Choosing moments to bound the energy of a C₁₁H₁₁ radical with one square in the Pariser–Parr–Pople model

The molecule is C₁₁H₁₁, with the SMILES [CH2]C1=CC(C(C=C)=CC=C)=C1. Its 11 carbons, numbered in that order, have one π orbital each, and the 11 bonds are 1–2–…–7, 8–9–10, 2–11, 4–11 and 5–8. The Hamiltonian is H = −t Σ hᵢⱼ + U Σ nᵢ↑nᵢ↓ + Σ Vᵢⱼ(nᵢ − 1)(nⱼ − 1), where hᵢⱼ = Σσ (c†ᵢσ cⱼσ + h.c.) hops along a bond. Here t = 2.4 eV and U = 8 eV. The geometry is idealized as flat, with bonds of 1.4 Å, regular rings, radial bonds from the rings and 120° angles in the chains; 3–4–5–8, 8–5–6–7, 4–5–8–9 and 5–8–9–10 are trans. The last sum has each pair of atoms once. At r Å apart, Vᵢⱼ is the screened form U/(2√(1 + 0.6117r²)) rounded to 0.01 eV, which at the shortest distances gives 2.70 eV at 1.40 Å, 2.17 eV at 1.98 Å and 1.87 eV at 2.42 Å.

E₀ is the lowest energy of this finite lattice model with 11 π electrons. Which of 11 families of constraints raise a lower bound on it most cheaply?

Bounds are rounded outwards (lower ones down, upper ones up). Unless stated otherwise, gaps and percentages come from the printed numbers.

The Hückel levels are ±5.613, ±4.274, ±3.055, ±1.898, ±0.810 and 0 eV, so 11 free electrons leave an open shell, with one in the orbital at 0 eV, at a total of −31.30 eV. With the interaction, the best determinant found gives E₀ ≤ −17.91231 eV, and a Lanczos vector of spin 1/2 over 213,444 determinants gives E₀ ≤ −19.77719 eV. Their difference, 1.86488 eV, serves as the correlation energy.

A ground state chosen with total Sᶻ = ½ makes the matrix ⟨A†B⟩ positive semidefinite for A, B in any list of operators, and has ⟨A†(Σnᵢ − 11)⟩ = ⟨A†(Sᶻ − ½)⟩ = 0, so the least ⟨H⟩ under these conditions is a lower bound. The first list has 1, cᵢσ, nᵢ, nᵢ↑nᵢ↓, cᵢ↑cᵢ↓, the spins Sᵢ and their adjoints. Averaging over particle–hole conjugation leaves 462 unknown moments, and the bound is −31.29827 eV, which up to rounding is no better than dropping the interaction. No state has the optimal moments found. They make atom 9 empty, single and double with probabilities p₀ = 0.000, p₁ = 1.000 and p₂ = 0.000, for which Cauchy–Schwarz limits √(⟨h₈₉⟩² + ⟨h₉,₁₀⟩²) to √(8p₁)(√p₀ + √p₂) = 0.00, yet they have √(1.023² + 1.704²) = 1.99.

At atom 2 the equations of motion are
  [c₂↑, H] = −2.4c₁↑ − 2.4c₃↑ − 2.4c₁₁↑ + 8n₂↓c₂↑ + φc₂↑,
  [n₂↓c₂↑, H] = 8n₂↓c₂↑ + φn₂↓c₂↑ − 2.4(n₂↓c₁↑ − S⁻₂c₁↓ + c†₁↓c₂↑c₂↓) − 2.4(n₂↓c₃↑ − S⁻₂c₃↓ + c†₃↓c₂↑c₂↓) − 2.4(n₂↓c₁₁↑ − S⁻₂c₁₁↓ + c†₁₁↓c₂↑c₂↓),
where φ = 2.7(n₁ − 1) + 2.7(n₃ − 1) + 2.7(n₁₁ − 1) + 2.17(n₄ − 1) + … is the potential of the other atoms.
They suggest some of these 11 candidates, each taken together with adjoints, spin-rotated images and i ↔ j:
- Hubbard operators: nᵢ↓cᵢ↑ on the 11 atoms
- bond hops: c†ᵢσ cⱼσ′ on the 11 bonds
- bond pairs: cᵢσ cⱼσ′ on the 11 bonds
- spin-dressed electrons: Sᶻᵢcⱼ↑ + S⁻ᵢcⱼ↓ on the 11 bonds
- charge-dressed electrons: nᵢcⱼ↑ on the 11 bonds
- pair-dressed holes: c†ⱼ↓cᵢ↑cᵢ↓ on the 11 bonds
- spin twists: Sᵢ×Sⱼ on the 11 bonds
- assisted hops: Σσ (nᵢ,−σ − ½)c†ᵢσ cⱼσ on the 11 bonds
- distant spin dressings: Sᶻᵢcₖ↑ + S⁻ᵢcₖ↓ on the 12 pairs i, k two bonds apart
- distant charge dressings: nᵢcₖ↑ on the 12 pairs i, k two bonds apart
- two-site density matrices: ρ ⪰ 0 on the 11 bonds

Each round tries every candidate left. The table gives the share of the remaining gap that it closes, and in brackets the moments that it adds. Of those that close at least 2% and a third of the round's largest share, the best per added moment is kept. A row ends when its family is kept, and too large means over 3500 moments. We stop after six rounds. Figures for sets whose bounds aren't printed use unrounded values.

candidate | round 1 | round 2 | round 3 | round 4 | round 5 | round 6
Hubbard operators | 79% (165) | 70% (132)
bond hops | 79% (717) | 68% (695) | 33% (695) | 50% (625)
bond pairs | 51% (286) | 25% (264) | <0.1% (264) | 1% (250) | 7% (216) | 9% (216)
spin-dressed electrons | 0% (465) | 39% (432) | 40% (630)
charge-dressed electrons | 56% (435) | 32% (402) | 30% (600) | 32% (942) | 21% (900) | too large
pair-dressed holes | 47% (412) | 21% (390) | 7% (588) | 6% (958) | 14% (930) | too large
spin twists | 0% (223) | 14% (223) | 0% (223) | 3% (209) | 5% (401) | 1% (369)
assisted hops | 43% (643) | 25% (610) | 2% (610) | 2% (610) | 13% (966) | too large
distant spin dressings | 0% (496) | 12% (496) | 26% (676) | 20% (1144) | 28% (1068)
distant charge dressings | 4% (494) | 5% (494) | 19% (656) | 16% (1118) | 16% (1066) | too large
two-site density matrices | 37% (33)

round | added | moments | largest block | seconds for the kept set | E₀ ≥ | gap/correlation energy
1 | two-site density matrices | 495 | 22 | 0.7 | −27.08561 | 392%
2 | Hubbard operators | 627 | 22 | 0.8 | −22.00293 | 119%
3 | spin-dressed electrons | 1257 | 44 | 2.3 | −21.10445 | 71%
4 | bond hops | 1882 | 44 | 5.7 | −20.44387 | 36%
5 | distant spin dressings | 2950 | 68 | 18 | −20.26051 | 26%
6 | bond pairs | 3166 | 68 | 19 | −20.21846 | 24%

The spin-dressed electrons work together with the two-site density matrices: they raise the bound by under 0.001 eV in round 1, but by 2.867 eV in round 2. Once the Hubbard operators are in, the gain from bond hops falls from 4.937 eV to 0.735 eV. Leaving one family out of the final set multiplies its gap by 1.04 (two-site density matrices), 1.74 (Hubbard operators), 2.1 (spin-dressed electrons), 2.3 (bond hops), 1.40 (distant spin dressings) and 1.10 (bond pairs).

Here are some uncertified moments of the optima found, beside the trial state's. Some spin correlations are left out.

moment | round 1 | round 2 | round 6 | trial state
⟨n₁↑n₁↓⟩ | 0.073 | 0.094 | 0.117 | 0.122
⟨n₂↑n₂↓⟩ | 0.073 | 0.162 | 0.169 | 0.169
⟨n₃↑n₃↓⟩ | 0.045 | 0.089 | 0.114 | 0.115
⟨n₄↑n₄↓⟩ | 0.045 | 0.153 | 0.169 | 0.171
⟨n₅↑n₅↓⟩ | 0.048 | 0.158 | 0.171 | 0.174
⟨n₆↑n₆↓⟩ | 0.093 | 0.149 | 0.154 | 0.155
⟨n₇↑n₇↓⟩ | 0.093 | 0.110 | 0.127 | 0.129
⟨h₁₂⟩ | 1.405 | 1.363 | 1.428 | 1.480
⟨h₂₃⟩ | 0.959 | 0.829 | 0.758 | 0.711
⟨h₂,₁₁⟩ | 0.957 | 0.833 | 0.758 | 0.711
⟨h₃₄⟩ | 0.946 | 0.963 | 0.990 | 1.013
⟨h₄₅⟩ | 1.005 | 0.936 | 0.883 | 0.789
⟨h₄,₁₁⟩ | 0.965 | 0.969 | 0.988 | 1.013
⟨h₅₆⟩ | 1.128 | 0.926 | 0.815 | 0.775
⟨S₁·S₂⟩ | – | – | −0.386 | −0.406
⟨S₂·S₃⟩ | – | – | −0.117 | −0.113
⟨S₂·S₁₁⟩ | – | – | −0.117 | −0.113
⟨S₃·S₄⟩ | – | – | −0.208 | −0.222
⟨S₄·S₅⟩ | – | – | −0.148 | −0.111
⟨S₄·S₁₁⟩ | – | – | −0.207 | −0.222

With the multipliers checked in interval arithmetic, the families kept give −20.21846 ≤ E₀ ≤ −19.77719 eV. For the plain Hubbard model on the same graph, in units of t, here is the bracket with the first list and Hubbard operators, and the share of it that one more family closes.

model | Hubbard, U = 1t | Hubbard, U = 2t | Hubbard, U = 4t
E₀ ≤ | −10.646 | −8.704 | −6.025
E₀ ≥ | −10.846 | −9.232 | −6.980
bond hops | 0.4% | 4% | 5%
bond pairs | 0% | 0% | 0%
spin-dressed electrons | 59% | 60% | 59%
charge-dressed electrons | 21% | 15% | 14%
pair-dressed holes | 13% | 8% | 6%
spin twists | 0% | 0% | 0%
assisted hops | 0% | 0% | 0%
distant spin dressings | 55% | 46% | 35%
distant charge dressings | 22% | 13% | 7%
two-site density matrices | 0% | 0% | <0.1%